A one-dimensional cluster A₃B with contact forces

The real line holds three bosons A of mass 5 and one particle B of mass 2. H = Σpᵢ²/2mᵢ + Σgᵢⱼδ(xᵢ − xⱼ) over six pairs (ħ = 1), where g(AA) = −1 and g(AB) = −4. Is A₃B stable, and where is the bottom E of its spectrum?

Decimal bounds, including those on the margin of stability, are rounded outwards (lower ones down, upper ones up). Percentages come from the printed bounds.

A pair of reduced mass μ has the cusp exp(−κ|x|), with κ = −μg: κ(AA) = 1 × 5/2 = 5/2 and κ(AB) = 4 × 10/7 = 40/7. So A₂ is bound at −½ × 5/2 × 1 = −5/4 and AB is bound at −½ × 40/7 × 4 = −80/7.

Hall–Post: the internal kinetic energy is the sum of the pairs' relative ones with weights (mᵢ + mⱼ)/17, and each weight divides that pair's energy. That gives E ≥ −3 × (5/4)/(10/17) − 3 × (80/7)/(7/17) = −35139/392 ≥ −89.6404.

Barta: E is at least the least Hψ/ψ of any positive ψ. The product ψ of the six cusps cancels every δ, and decays in each gap at the rate a = Σκ of the pairs spanning it. With vᵢ = −∂ᵢ ln ψ/mᵢ, the two orderings up to reflection have
ordering | a | v | Hψ/ψ = −Σ½mv² | probability
AAAB | 75/7, 115/7, 120/7 | −15/7, −8/7, −1/7, 60/7 | −1125/98 − 160/49 − 5/98 − 3600/49 = −4325/49 | 5/13
AABA | 75/7, 115/7, 75/7 | −15/7, −8/7, 20/7, 15/7 | −1125/98 − 160/49 − 400/49 − 1125/98 = −1685/49 | 8/13
The least value, in AAAB, proves E ≥ −4325/49 ≥ −88.2654. The probabilities go as 1/Πa, and averaging gives E ≤ −5015/91 ≤ −55.1098.

The v need not be a gradient. Squaring ∂ᵢ + mᵢvᵢ proves E ≥ −max Σ½mv² whenever the separation speeds of two neighbours, before and after their exchange, add up to at least −2g: 2 for AA and 8 for AB. The optimum rounds to this, with v reversed and negated in mirror images.
ordering | v | Σ½mv²
AAAB | −1.93, −0.93, 0.07, 6.96 | 59.92835
AABA | −2.68, −1.68, 2.32, 3.43 | 59.80665
In AAAB, for instance, AA has 2 × 1 = 2 and AB has 6.89 + 1.11 = 8 with AABA. Hence E ≥ −59.92835.

For an upper bound, let the rate in a gap depend freely on the two groups that it separates: a = 12.9 for A–A₂B, 14.9 for B–A₃ and 17.8 for A₂–AB.
ordering | probability | v | Σ½mv² | contacts Σga
AAAB | 0.4640 | −2.58, −0.98, 0.58, 7.45 | 75.39 | −12.9 − 17.8 − 59.6 = −90.3
AABA | 0.5360 | −2.58, −0.98, 2.45, 2.58 | 41.69 | −12.9 − 71.2 − 51.6 = −135.7
The unrounded entries give E ≤ −57.3098, and sums of 3, 8 and 24 such functions, with identical particles told apart and then symmetrized, give −57.7946, −57.9813 and −58.0458 (1.3 s).

Against E ≤ −58.0458, relative gaps are 54% for Hall–Post, 52% for Barta and 3.1% for the unrounded v, whose bound is −59.8739 (7 ms). Uncertified, the optimum's multipliers (and the trial state) give probability 0.448 (0.510) to AABA and 0.552 (0.490) to AAAB, while ⟨δ⟩ is 6.40 (6.89) for AA and 8.38 (7.96) for AB.

The same bound on the fragments gives thresholds of at least −31.2500 for A + A₂B, −355/28 for A₂ + AB and −5 for B + A₃. So A₃B is stable, by at least 26.7958, or about 46% of |E|.